CH₃⁸⁺ as a triangle with a tail: a lower bound from the local energy, built term by term

An electron moves around these fixed nuclei, with positions (x, y, z) in bohr:
  1: charge 6 at (0.001, 0, 0)
  2: charge 1 at (−0.172, 0.1, 0)
  3: charge 1 at (−0.172, −0.1, 0)
  4: charge 1 at (0.206, 0, 0)
E is the ground-state energy. In atomic units, without the constant repulsion between the nuclei, H = −∇²/2 + V, where V is the sum over the nuclei of −(charge)/(distance from the nucleus). Write Δ for ∇².
A variational calculation with many Gaussians gives E ≈ −30.514 (computed). The task is to prove a lower bound without a basis set.

Terms that are alike share a coefficient, and are written as sums:
  Σ is over all the nuclei
  Σ_A is over nucleus 1
  Σ_B is over nuclei 2 and 3
  Σ_C is over nucleus 4
  Σ_K is over the pairs (1, 2) and (1, 3), 0.20 apart
  Σ_L is over the pair (1, 4), 0.21 apart
  Σ_M is over the pair (2, 3), 0.20 apart
  Σ_T is over the triple (1, 2, 3)
Inside a sum, a, b and d are the electron's distances from the first, second and third nucleus. So |∇a| = 1 and Δa = 2/a, and c = ∇a·∇b is the cosine of the angle between the directions to the two nuclei. Also r² = x² + y² + z².

The local energy of φ = exp(−S) is
  W = Hφ/φ = V + ΔS/2 − |∇S|²/2.
For any state ψ, integration by parts gives ⟨ψ|H − W|ψ⟩ = ∫|∇ψ − ψ∇φ/φ|²/2 ≥ 0, so E ≥ inf W (Barta's inequality). Here S must be finite inside the region. It may have cusps, but no kink across a surface, which would add a delta function to W. W is concave in the coefficients of S, so optimizing them is a convex problem with one constraint for each configuration, and only a few constraints are active. Adding a multiple of f to S changes W at the rate Δf/2 − ∇S·∇f. It can raise the best bound by at most its coefficient times the sum of these rates, weighted by the active constraints' Lagrange multipliers. Limits are for ε → 0⁺. Where W diverges, the constraint is that its leading coefficient is not negative, and the rates are those of that coefficient. The rates use the printed coefficients. Multipliers and optimized values are only computed. The multipliers add up to 1, apart from those where W diverges, and negligible ones are left out. “Proved” means that W ≥ the bound was verified for all configurations by interval arithmetic on boxes, with 1/r as a coordinate far away, and with each pole bounded through its coefficient. Proved bounds are rounded down, and the gaps and their percentages come from the bounds and E as printed.

Start with S = α Σ_A(a) + β Σ_B(a) + γ Σ_C(a), a product of orbitals on all the nuclei. W's poles at the nuclei must not be negative, so α ≥ 6, β ≥ 1 and γ ≥ 1. But far away all the ∇a are parallel, so |∇S|² tends to at least 81, and the best bound is only −81/2. S needs each cusp only near its own nucleus.

Each new term comes from a scan of simple ones, with additive constants sized from the variational calculation. Every candidate in turn is added, with all the coefficients roughly optimized, and one is picked by how close its bound comes to the computed E, with a penalty for a long formula. The other candidates shown are sampled afterwards, favouring those that gain, but leaving out any that beat it or nearly tie. Pairs of the candidates shown are tried too, though some may be skipped. A pair is kept only if it looks clearly better than those tried that include the term picked and have no tiny coefficient. The search also tries dropping a term that it added earlier, or changing any additive constant in it. These tries are reported only when they are adopted.

Round 1. About 310 candidates are tried for a term δf, including these:
  f = Σ_T(abd/(a + b + d)²).
  f = z²/(0.03 + r²)², Δf = 2/(0.03 + r²)² − 28z²/(0.03 + r²)³ + 24r²z²/(0.03 + r²)⁴.
  f = ln(10 Σ_A(exp(−5a)) + Σ_B(exp(−5a)) + Σ_C(exp(−5a))).
  f = Σ_C(ln(0.1 + a²)), Δf = Σ_C(6/(0.1 + a²) − 4a²/(0.1 + a²)²).
With all the coefficients optimized again:
  f | best δ | bound
  Σ_T(abd/(a + b + d)²) | 4.3 | −33.8
  z²/(0.03 + r²)² | no gain (meaning under about 1% of what is left to gain)
  ln(10 Σ_A(exp(−5a)) + Σ_B(exp(−5a)) + Σ_C(exp(−5a))) | −0.79 | −31.0
  Σ_C(ln(0.1 + a²)) | no gain
Keep ln(10 Σ_A(exp(−5a)) + Σ_B(exp(−5a)) + Σ_C(exp(−5a))), so that S = α Σ_A(a) + β Σ_B(a) + γ Σ_C(a) + δ ln(10 Σ_A(exp(−5a)) + Σ_B(exp(−5a)) + Σ_C(exp(−5a))).
With δ = −0.8, γ = 0.33, β = 0.35 and α = 2.4, E ≥ −31 is proved, which leaves a gap of 0.49 to the computed E.
At the optimum, the active constraints are:
  (1) (0.051, 0, 0.132), 0.14 from nucleus 1: multiplier 0.62
  (2) (−0.23, 0, 0.1), 0.15 from nuclei 2 and 3: multiplier 0.38
  (3) (0.001 + ε, 0, 0), on nucleus 1: εW → α − 4.51δ − 6 (to three digits), multiplier 0.87

Round 2. About 250 candidates are tried for a term ηf, including these:
  f = 1/Σ(a), for which, with m for the sum, ∇m = Σ((1)∇a), Δm = Σ(2/a) and Δf = 2|∇m|²/m³ − Δm/m².
  f = Σ_K(ln(0.1 + (a − b)²)), Δf = Σ_K(4(a − b)/(a(0.1 + (a − b)²)) − 4(a − b)/(b(0.1 + (a − b)²)) + 4(1 − c)/(0.1 + (a − b)²) + 8(a − b)²(c − 1)/(0.1 + (a − b)²)²).
  f = 1/(0.03 + r²), Δf = 8r²/(0.03 + r²)³ − 6/(0.03 + r²)².
  f = ln(Σ_A(exp(−6a)) + 2 Σ_B(exp(−6a)) + Σ_C(exp(−6a))).
  f = Σ_M(ln(0.01 + ab)), Δf = Σ_M(2a/(b(0.01 + ab)) + 2b/(a(0.01 + ab)) + 2c/(0.01 + ab) − a²/(0.01 + ab)² − b²/(0.01 + ab)² − 2abc/(0.01 + ab)²).
  f = Σ_A(ln(0.01 + a²)), Δf = Σ_A(6/(0.01 + a²) − 4a²/(0.01 + a²)²).
With all the coefficients optimized again:
  f | rates at (1), (2), (3) | weighted sum | best η | bound
  1/Σ(a) | 10, 13, −2.7 | 8.8 | 0.033 | −30.73
  Σ_K(ln(0.1 + (a − b)²)) | −1.5, −6.0, −5.7 | −8.2 | −0.0089 | −30.92
  1/(0.03 + r²) | 210, 360, 0 | 270 | 0.00027 | −30.94
  ln(Σ_A(exp(−6a)) + 2 Σ_B(exp(−6a)) + Σ_C(exp(−6a))) | 8.6, −0.44, −2.4 | 3.1 | 0.021 | −30.94
  Σ_M(ln(0.01 + ab)) | −18, −0.23, 0 | −11 | −0.0072 | −30.92
  Σ_A(ln(0.01 + a²)) | −8.0, −29, 0 | −16 | −0.0054 | −30.94
Keep 1/Σ(a), so that S = α Σ_A(a) + β Σ_B(a) + γ Σ_C(a) + δ ln(10 Σ_A(exp(−5a)) + Σ_B(exp(−5a)) + Σ_C(exp(−5a))) + η/Σ(a).
With η = 0.033, δ = −0.82, γ = 0.326, β = 0.353 and α = 2.397, E ≥ −30.74 is proved, which leaves a gap of 0.23.
At the optimum, the active constraints are:
  (1) (0.12, 0.17, 0.01), 0.19 from nucleus 4: multiplier 0.61
  (2) (−0.23, 0, 0.15), 0.19 from nuclei 2 and 3: multiplier 0.21
  (3) (−0.14, 0, 0), 0.10 from nuclei 2 and 3: multiplier 0.16
  (4) (0.014, 0, 0), 0.013 from nucleus 1: multiplier 0.02

Round 3. About 230 candidates are tried for a term ζf, including these:
  f = Σ_M(ln(0.01 + ab)).
  f = Σ_M(1/(0.1 + ab)), Δf = Σ_M(−2a/(b(0.1 + ab)²) − 2b/(a(0.1 + ab)²) − 2c/(0.1 + ab)² + 2a²/(0.1 + ab)³ + 2b²/(0.1 + ab)³ + 4abc/(0.1 + ab)³).
  f = Σ_M(ln(0.1 + ab)), Δf = Σ_M(2a/(b(0.1 + ab)) + 2b/(a(0.1 + ab)) + 2c/(0.1 + ab) − a²/(0.1 + ab)² − b²/(0.1 + ab)² − 2abc/(0.1 + ab)²).
  f = Σ_M((a − b)⁴), Δf = Σ_M(8(a − b)³/a − 8(a − b)³/b + 24(1 − c)(a − b)²).
  f = Σ_T(1/(a + b + d)).
One more from the sample is left out, because its weighted sum of rates is unreliable.
With all the coefficients optimized again:
  f | rates at (1), (2), (3), (4) | weighted sum | best ζ | bound
  Σ_M(ln(0.01 + ab)) | −22, −13, 69, −19 | −5.5 | −0.0059 | −30.700
  Σ_M(1/(0.1 + ab)) | 66, 14, −120, 36 | 25 | 0.0033 | −30.668
  Σ_M(ln(0.1 + ab)) | −9.7, 0.95, 14, −1.9 | −3.5 | −0.028 | −30.663
  Σ_M((a − b)⁴) | 0.0055, 0, 0, 0 | 0.0034 | 0.90 | −30.723
  Σ_T(1/(a + b + d)) | 21, 31, −190, −270 | −16 | −0.0021 | −30.704
Keep Σ_M(ln(0.1 + ab)), so that S = α Σ_A(a) + β Σ_B(a) + γ Σ_C(a) + δ ln(10 Σ_A(exp(−5a)) + Σ_B(exp(−5a)) + Σ_C(exp(−5a))) + η/Σ(a) + ζ Σ_M(ln(0.1 + ab)).
With ζ = −0.03, η = 0.046, δ = −0.82, γ = 0.316, β = 0.401 and α = 2.438, E ≥ −30.667 is proved, which leaves a gap of 0.15.
At the optimum, the active constraints are:
  (1) (−0.085, 0.208, 0), 0.14 from nucleus 2: multiplier 0.26
  (2) (−0.27, 0, 0.15), 0.21 from nuclei 2 and 3: multiplier 0.26
  (3) (0.14, 0.17, 0), 0.18 from nucleus 4: multiplier 0.25
  (4) (0.05, 0, 0), 0.049 from nucleus 1: multiplier 0.13
  (5) (−0.1, 0, 0), 0.10 from nucleus 1: multiplier 0.1

Round 4. About 220 candidates are tried for a term κf, including these:
  f = Σ_L((a − b)²/(a + b)²), Δf = Σ_L(4(a − b)/(a(a + b)²) − 4(a − b)/(b(a + b)²) + 4(1 − c)/(a + b)² − 4(a − b)²/(a(a + b)³) − 4(a − b)²/(b(a + b)³) + 12(1 + c)(a − b)²/(a + b)⁴).
  f = Σ_A(√(0.1 + a²)), Δf = Σ_A(3/√(0.1 + a²) − a²/((0.1 + a²)√(0.1 + a²))).
  f = x²/(0.03 + r²), Δf = 2/(0.03 + r²) − 14x²/(0.03 + r²)² + 8r²x²/(0.03 + r²)³.
  f = z²/(0.01 + r²), Δf = 2/(0.01 + r²) − 14z²/(0.01 + r²)² + 8r²z²/(0.01 + r²)³.
With all the coefficients optimized again:
  f | rates at (1), (2), (3), (4), (5) | weighted sum | best κ | bound
  Σ_L((a − b)²/(a + b)²) | 3.3, 1.7, 4.8, 16, −1.1 | 4.5 | no gain
  Σ_A(√(0.1 + a²)) | −0.51, −2.1, −0.49, 3.7, 2.7 | −0.050 | no gain
  x²/(0.03 + r²) | 6.9, −16, −7.1, −2.8, −33 | −7.8 | −0.0056 | −30.642
  z²/(0.01 + r²) | 17, 0.26, 17, 80, 50 | 24 | 0.0013 | −30.649
Keep x²/(0.03 + r²), so that S = α Σ_A(a) + β Σ_B(a) + γ Σ_C(a) + δ ln(10 Σ_A(exp(−5a)) + Σ_B(exp(−5a)) + Σ_C(exp(−5a))) + η/Σ(a) + ζ Σ_M(ln(0.1 + ab)) + κx²/(0.03 + r²).
With κ = −0.006, ζ = −0.015, η = 0.046, δ = −0.77, γ = 0.31, β = 0.383 and α = 2.667, E ≥ −30.648 is proved, which leaves a gap of 0.13.
At the optimum, the active constraints are:
  (1) (−0.07, 0.23, 0), 0.17 from nucleus 2: multiplier 0.46
  (2) (0.13, 0.18, 0), 0.20 from nucleus 4: multiplier 0.33
  (3) (−0.12, 0.05, 0), 0.072 from nucleus 2: multiplier 0.12
  (4) (0.035, 0.019, 0), 0.039 from nucleus 1: multiplier 0.09

Round 5. About 210 candidates are tried for a term νf, including these:
  f = Σ_K(1/(a² + b²)), Δf = Σ_K(−12/(a² + b²)² + 8a²/(a² + b²)³ + 8b²/(a² + b²)³ + 16abc/(a² + b²)³).
  f = Σ_M((a − b)²), Δf = Σ_M(12 − 4a/b − 4b/a − 4c).
  f = ln(Σ_A(exp(−5a)) + Σ_B(exp(−5a)) + 0.03 Σ_C(exp(−5a))).
  f = x/(0.01 + r²), Δf = 8r²x/(0.01 + r²)³ − 10x/(0.01 + r²)².
  f = (x³ − 3xy²)/(0.03 + r²)², Δf = −36x³/(0.03 + r²)³ + 108xy²/(0.03 + r²)³ + 24r²x³/(0.03 + r²)⁴ − 72r²xy²/(0.03 + r²)⁴.
With all the coefficients optimized again:
  f | rates at (1), (2), (3), (4) | weighted sum | best ν | bound
  Σ_K(1/(a² + b²)) | 950, 550, −9100, 1300 | −360 | −0.000013 | −30.641
  Σ_M((a − b)²) | −1.6, −0.22, 0.56, 0.66 | −0.68 | −0.071 | −30.610
  ln(Σ_A(exp(−5a)) + Σ_B(exp(−5a)) + 0.03 Σ_C(exp(−5a))) | 6.12, 14.6, −38.4, −51.2 | −1.6 | −0.022 | −30.615
  x/(0.01 + r²) | −5.9, −14, 360, −1500 | −99 | −0.00016 | −30.634
  (x³ − 3xy²)/(0.03 + r²)² | −170, 250, 130, −4.9 | 19 | no gain
Keep Σ_M((a − b)²), so that S = α Σ_A(a) + β Σ_B(a) + γ Σ_C(a) + δ ln(10 Σ_A(exp(−5a)) + Σ_B(exp(−5a)) + Σ_C(exp(−5a))) + η/Σ(a) + ζ Σ_M(ln(0.1 + ab)) + κx²/(0.03 + r²) + ν Σ_M((a − b)²).
With ν = −0.07, κ = −0.01, ζ = −0.036, η = 0.054, δ = −0.76, γ = 0.303, β = 0.417 and α = 2.748, E ≥ −30.614 is proved, which leaves a gap of 0.10.

In all, S = 2.748 Σ_A(a) + 0.417 Σ_B(a) + 0.303 Σ_C(a) − 0.76 ln(10 Σ_A(exp(−5a)) + Σ_B(exp(−5a)) + Σ_C(exp(−5a))) + 0.054/Σ(a) − 0.036 Σ_M(ln(0.1 + ab)) − 0.01x²/(0.03 + r²) − 0.07 Σ_M((a − b)²)
gives E ≥ −30.614. The gap is 0.33% of the binding energy, −E.